An expectation value from energy bounds for a Coulomb-plus-quadratic potential on the half-line

(a) A particle on the half-line x > 0, with ψ(0) = 0, has H = −d²/dx² + V with V = x²/2 − 4/x (ħ²/2m = 1). E₀ is its lowest energy. Enclose ⟨x⟩₀, the average in the eigenstate of energy E₀.
(b) As in (a), with V = x²/2 − 6/x.

Bounds are rounded outwards (lower ones down, upper ones up). Gaps and percentages come from the rounded numbers as printed.

(a) Writing ψ = xf(x) makes f a radial function in 3 dimensions, with ∇²f = f″ + 2f′/x and weight x².

If H + λO ≥ e, then E₀ + λ⟨O⟩₀ ≥ e. With an upper bound on E₀, each sign of λ bounds ⟨O⟩₀ from one side. Here O = x. Take f = (1 + 11x/12)φ with φ = e^(−11x/4), so that f′/φ = −121x/48 − 11/6. Averaging over the normalized φ², ⟨xⁿ⁺¹⟩/⟨xⁿ⟩ = 2(n + 3)/11, so ⟨1/x⟩ = 11/4, ⟨x⟩ = 6/11, ⟨x²⟩ = 48/121, ⟨x³⟩ = 480/1331 and ⟨x⁴⟩ = 5760/14641. Then
  norm = ⟨121x²/144 + 11x/6 + 1⟩ = 1/3 + 1 + 1 = 7/3
  kinetic = ⟨14641x²/2304 + 1331x/144 + 121/36⟩ = 121/48 + 121/24 + 121/36 = 1573/144
  potential = ⟨121x⁴/288 + 11x³/12 + x²/2 − 121x/36 − 22/3 − 4/x⟩ = 20/121 + 40/121 + 24/121 − 11/6 − 22/3 − 11 = −14137/726
and E₀ ≤ (1573/144 − 14137/726)/(7/3) < −3.663. That decimal is used below.

For real W(x), integrating ‖f′ + Wf‖² by parts gives H = A†A + U, with A = d/dx + W and U = V + div W − W², where div W = W′ + 2W/x (it is enough to treat f that vanish near x = 0). As A†A ≥ 0, H ≥ inf U, and a number lies under U if the difference can be written with no negative term.

With λ = 2, V becomes x²/2 + 2x − 4/x. For W = 9x/16 + 2,
  div W = 27/16 + 4/x and W² = 81x²/256 + 9x/4 + 4
  U = 47x²/256 − x/4 − 37/16
  U + 1803/752 = 47x²/256 − x/4 + 4/47 = (47/256)(x − 32/47)² ≥ 0
so H + 2O ≥ −1803/752 > −2.398. Hence ⟨O⟩₀ ≥ (−1803/752 + 3.663)/2 > 0.632.

With λ = −2/3, V becomes x²/2 − 2x/3 − 4/x. For W = 2,
  div W = 4/x and W² = 4
  U = x²/2 − 2x/3 − 4
  U + 38/9 = x²/2 − 2x/3 + 2/9 = (1/2)(x − 2/3)² ≥ 0
so H − (2/3)O ≥ −38/9 > −4.223. Hence ⟨O⟩₀ ≤ (−38/9 + 3.663)/(−2/3) = 5033/6000 < 0.839.

So 0.632 ≤ ⟨x⟩₀ ≤ 0.839, a gap of 55% of the observable's standard deviation (0.374). Numerically (uncertified) ⟨x⟩₀ ≈ 0.6839. On the same scale the lower bound misses it by 14%, and the upper by 41%.

(b) Take f = (1 + 7x/12)φ with φ = e^(−7x/2), so that f′/φ = −49x/24 − 35/12. Averaging over the normalized φ², ⟨xⁿ⁺¹⟩/⟨xⁿ⟩ = (n + 3)/7, so ⟨1/x⟩ = 7/2, ⟨x⟩ = 3/7, ⟨x²⟩ = 12/49, ⟨x³⟩ = 60/343 and ⟨x⁴⟩ = 360/2401. Then
  norm = ⟨49x²/144 + 7x/6 + 1⟩ = 1/12 + 1/2 + 1 = 19/12
  kinetic = ⟨2401x²/576 + 1715x/144 + 1225/144⟩ = 49/48 + 245/48 + 1225/144 = 2107/144
  potential = ⟨49x⁴/288 + 7x³/12 + x²/2 − 49x/24 − 7 − 6/x⟩ = 5/196 + 5/49 + 6/49 − 7/8 − 7 − 21 = −229/8
and E₀ ≤ (2107/144 − 229/8)/(19/12) = −2015/228 < −8.837. That decimal is used below.

With λ = 2, V becomes x²/2 + 2x − 6/x. For W = 19x/50 + 3,
  div W = 57/50 + 6/x and W² = 361x²/2500 + 57x/25 + 9
  U = 889x²/2500 − 7x/25 − 393/50
  U + 1979/250 = 889x²/2500 − 7x/25 + 7/125 = (7/20)(x − 2/5)² + 7x²/1250 ≥ 0
so H + 2O ≥ −1979/250 = −7.916. Hence ⟨O⟩₀ ≥ (−1979/250 + 8.837)/2 = 921/2000 > 0.460.

With λ = −2, V becomes x²/2 − 2x − 6/x. For W = 3 − x/4,
  div W = 6/x − 3/4 and W² = x²/16 − 3x/2 + 9
  U = 7x²/16 − x/2 − 39/4
  U + 277/28 = 7x²/16 − x/2 + 1/7 = (7/16)(x − 4/7)² ≥ 0
so H − 2O ≥ −277/28 > −9.893. Hence ⟨O⟩₀ ≤ (−277/28 + 8.837)/(−2) = 7391/14000 < 0.528.

So 0.460 ≤ ⟨x⟩₀ ≤ 0.528, a gap of 25% of the observable's standard deviation (0.277). Numerically (uncertified) ⟨x⟩₀ ≈ 0.4878. On the same scale the lower bound misses it by 10%, and the upper by 15%.